Saturation field of competing exchange on a partly diamond-decorated martini lattice, J = (1, −1, 0.6, 0.8)

Spins 1/2 sit on the infinite martini lattice with each bond of one kind replaced by a bonded pair of sites, each joined to both its ends. Its 2D cell has ten sites (A, B1 to B3, C1 to C6), and C1(1,0) is C1 shifted by (1,0) cells. Each cell's 18 bonds form four symmetry classes:
class 1, J₁ = 1: B1–B2, B1–B3, B2–B3 (original bonds, making triangles)
class 2, J₂ = −1: B1–C4, B1–C5, B2–C1, B2–C3, B3–C2, B3–C6 (making three-site paths)
class 3, J₃ = 0.6: A–C1(1,0), A–C2, A–C3(1,0), A–C4(0,1), A–C5(0,1), A–C6 (making six-arm stars)
class 4, J₄ = 0.8: C1–C3, C2–C6, C4–C5 (making dimers)
H = Σ J Sᵢ·Sⱼ − h Σ Sᶻᵢ counts each bond once, with ħ = 1. Bound h*, the least h at which the fully polarized state is a ground state.

Bounds are rounded outwards (lower ones down, upper ones up). Gaps come from the printed bounds.

Let p₁, p₂, p₃, p₄ average the singlet projector Π = 1/4 − S·S by class, and n average ν = 1/2 − Sᶻ. A cell's energy exceeds the polarized state's by −3p₁ + 6p₂ − 3.6 p₃ − 2.4 p₄ + 10hn. Since 0 ≤ Πᵢⱼ ≤ νᵢ + νⱼ, and the antiferromagnetic couplings sum to 3.6 at A, 2 at B1 and 1.4 at C1, h* ≤ 3.6.

Give a magnon, or one flipped spin, the amplitudes u = 12, 1, −1, −1, −2, −2, −2, 2, 2, −2 on A, B1, B2, B3, C1, C2, C3, C4, C5, C6, changing sign with each step along the second axis. A bond's Π is then (Δu)²/2, and by class Σ(Δu)² is 2 × 2² = 8, 6 × 1² = 6, 6 × 14² = 1176 and 0. So h* ≥ (8 − 6 + 0.6 × 1176)/(2 × 171) = 1769/855 > 2.069.

This optimized state lies below the polarized one for h under its entry, by interval arithmetic.
state | h* ≥
one magnon, with Bloch phases (120°, −120°) per cell | 2.075
A search for compact bound states of two, three or four magnons found none that beats one magnon.

Spread the coefficients of −3p₁ + 6p₂ − 3.6 p₃ − 2.4 p₄ + 10hn over a cluster to make an operator W, perhaps with added terms whose weights cancel over equivalent places. If W ≥ 0, then summing its symmetry copies shows that no state lies below the polarized one, so h* ≤ h. Here is one of 5 clusters tried with tuned weights, the best trade-off of bound and simplicity in its size range:
I, B1 with its four neighbours and one further site: B1, C4, C5, A(0,−1), B2, B3
The table has the best h at which a search by Newton's method certified each, to 0.001, with the number of free weights in brackets.
cluster | sites | equal weights | tuned weights | added pair terms | added three-site terms | gap relative to 2.075 | seconds
I | 6 | 2.087 | 2.076 (2) | 2.076 (4) | 2.076 (5) | 0.048% | 0.9

At h = 2.08, number the sites of I from 1 to 6 and share out these weights evenly:
Π, class 1, total −3: −2 over 1–5, 1–6; −1 over 5–6
Π, class 2, total 6: 6 over 1–2, 1–3
Π, class 3, total −3.6: −3.6 over 2–4, 3–4
Π, class 4, total −2.4: −2.4 over 2–3
ν, A sites, total 2.08: 2.08 over 4
ν, B sites, total 6.24: 3.23 over 1; 3.01 over 5, 6
ν, C sites, total 12.48: 12.48 over 2, 3
With 1 to 6 flipped spins, W's lowest levels are 0.0046, 0.019, 1.9, 7.6, 13, 21. Interval Cholesky factorization proves W ≥ 0.0046 outside the polarized state, where it vanishes, so h* ≤ 2.08. The table's 2.076 comes from a separate certificate at that h, with the weights tuned to seven decimals.

The best upper bound is the table's entry for I with tuned weights, whose certificate isn't printed. So 2.075 ≤ h* ≤ 2.076. The two sides are only 0.001 apart.